Beyond T2 with three-electron density matrices: H₃NPH₂⁺ with P–N at 2.3 Å, (6e, 6o)

The model geometry is Cs, with these bond lengths in Å: P–N 1.89; N–H1, N–H3 1.03; N–H2 1.02; P–H4, P–H5 1.42. Angles: H2–N–P 114°, H1–N–P 110°, H4–P–N 92°. Dihedrals: H2–N–P–H4 47°, H1–N–P–H4 168°, H3–N–P–H4 −74°. From there P–N is set to 2.3 Å, the pieces moving rigidly. H is the Coulomb Hamiltonian of 6 electrons in the 6 natural orbitals of a ¹A′ CASSCF/cc-pVDZ solution, with 10 inner orbitals (8 a′, 2 a″) kept full. This finite model is defined by its integrals in double precision, and its lower bounds say nothing about the continuum.

Orbitals (Cs labels; main atomic weights):
1 (a′): σ(N–H1, N–H3); N 2p 39%, H1/H3 1s 34%
2 (a″): σ(N–H1, N–H3); N 2p 64%, H1/H3 1s 35%
3 (a′): σ(P–N); N 2p 66%, P 3p 22%
4 (a′): σ*(P–N); P 3p 54%, N 2p 17%, non-valence 24%
5 (a″): σ*(N–H1, N–H3); H1/H3 1s 59%, N 2p 31%, non-valence 10%
6 (a′): σ*(N–H1, N–H3); H1/H3 1s 56%, N 2p 18%, non-valence 10%

The determinant Φ with occupations |222000⟩ lies at −397.8324 hartree. E is H's lowest singlet eigenvalue, in millihartree (mEh) from there, and −E will be called the correlation energy. How much of the gap that the two-electron conditions leave do the four three-electron conditions close, and which of them matter?

Energy bounds are rounded outwards (lower ones down, upper ones up). The gaps and percentages that follow come from the printed numbers.

⟨H⟩ is linear in the one- and two-electron density matrices (the moments), so its minimum under conditions that every state obeys is a lower bound, here certified in interval arithmetic. The minimizing moments are called the optimum. With annihilators a, occupations n = a†a and their total N, ⟨B†B⟩ ≥ 0 for any linear combination B of monomials aa (D), a†a† (Q) or a†a (G). For aaa (T1) or a†aa (T2), the three-electron terms cancel in ⟨B†B + BB†⟩ ≥ 0. The moments are spin-invariant, and obey the sum rules ⟨X(N − 6)⟩ = ⟨XS_z⟩ = 0 for X = 1 or a†a.

Full CI (95 ¹A′ functions) gives a state Ψ with the leading weights |222000⟩ 0.961, |220200⟩ 0.013, |112011⟩ 0.0066, |211110⟩ 0.0050, |202020⟩ 0.0043, |022002⟩ 0.0036. Ψ proves E ≤ −80.8821 and is numerically exact, so a lower bound's gap to that is its own slack. With two-electron moments alone:
conditions | E ≥ | gap | gap over −E | seconds
DQG | −85.42 | 4.5379 | 5.6% | 0.1
DQG+T1 | −82.111 | 1.2289 | 1.5% | 0.2
DQG+T1+T2 | −81.093 | 0.2109 | 0.26% | 1

T1 and T2 each ask only that a sum of two squares be positive. With three-electron moments as further unknowns, each square can be held positive alone: ⟨B†B⟩ ≥ 0 for B of type aaa (D3) and a†a†a† (Q3), which add up to T1, and a†aa (E3) and a†a†a (F3), which add up to T2. The sum rules, now also with X = a†a†aa, tie the 20 electron triples to the 15 pairs. The unknowns grow from 204 to 1,579, and the new conditions are matrices of these sizes, by spatial symmetry.
operators | a′ | a″
D3, Q3, spin 1/2 | 36 | 34
D3, Q3, spin 3/2 | 8 | 12
E3, F3, spin 1/2 | 112 | 104
E3, F3, spin 3/2 | 44 | 46

Each line below adds some of them to DQG+T1+T2. An eigenvalue is the least value of a condition's mean square over B with coefficients of norm 1, and the last column has those below −10⁻⁵ of the conditions left out, at the optimum found. That optimum is uncertified. Its three-electron moments do not enter ⟨H⟩ and need not be unique, so one violated inequality can sometimes be mended at no cost, even where the whole condition cannot.
added | E ≥ | gap over −E | share of the DQG+T1+T2 gap closed | seconds | eigenvalues
D3 and Q3 | −81.093 | 0.26% | 0% | 6.7 | E3 −0.0014, F3 −0.0015
E3 | −80.8964 | 0.018% | 93% | 8.1 | Q3 −0.00005, F3 −0.00009
F3 | −80.8990 | 0.021% | 92% | 9.9 | D3 −0.00005, E3 −0.00009
E3 and F3 | −80.8848 | 0.0033% | 99% | 10 | –
all four | −80.8848 | 0.0033% | 99% | 13 | –

With D3 and Q3, the optimum violates F3, for example on orbitals 1 [σ(N–H1, N–H3)], 3 [σ(P–N)] and 6 [σ*(N–H1, N–H3)]. Take B₁ = a†₃↑a†₆↑a₁↓ and B₂ = a†₁↑a†₃↑a₆↓.
rounded mean of | Ψ | optimum
B₁†B₁ = n₁↓(1−n₃↑)(1−n₆↑) = n₁↓ − n₁↓n₃↑ − n₁↓n₆↑ + n₁↓n₃↑n₆↑ | 0.01620 | 0.01628
B₂†B₂ = (1−n₁↑)(1−n₃↑)n₆↓ | 0.00016 | 0.00005
B₁†B₂ = (1−n₃↑)a†₁↑a†₁↓a₆↓a₆↑ | −0.00148 | −0.00117
In the last column the cross term's size exceeds the Cauchy–Schwarz limit √(0.01628×0.00005) = 0.00090. For B = B₁ + 11B₂, ⟨B†B⟩ = 0.01628 + 121×0.00005 − 22×0.00117 = −0.00341, against 0.00300 in Ψ. T2 lets this pass, because the optimum's ⟨BB†⟩ is about 116, which makes up for it. Imposing this 2×2 block alone gains next to nothing.

The optima can be compared with Ψ. In this selection, n with no arrow counts both spins, and S is an orbital's spin.
rounded mean of | Ψ | all four | DQG+T1+T2 | DQG
n₁ | 1.981 | 1.981 | 1.980 | 1.978
n₂ | 1.977 | 1.977 | 1.976 | 1.975
n₃ | 1.963 | 1.963 | 1.962 | 1.960
n₄ | 0.037 | 0.037 | 0.037 | 0.040
n₅ | 0.022 | 0.022 | 0.023 | 0.025
n₆ | 0.021 | 0.021 | 0.021 | 0.022
a†₄↑a†₄↓a₃↓a₃↑ | −0.116 | −0.116 | −0.116 | −0.124
a†₅↑a†₅↓a₂↓a₂↑ | −0.067 | −0.067 | −0.067 | −0.070
a†₆↑a†₆↓a₁↓a₁↑ | −0.061 | −0.061 | −0.062 | −0.071
S₂·S₅ | −0.006 | −0.006 | −0.006 | −0.005
S₃·S₄ | −0.005 | −0.005 | −0.005 | −0.005

So −80.8848 ≤ E ≤ −80.8821. The three-electron conditions divide the gap by about 0.2109/0.0027 = 78, for 13 times the run time.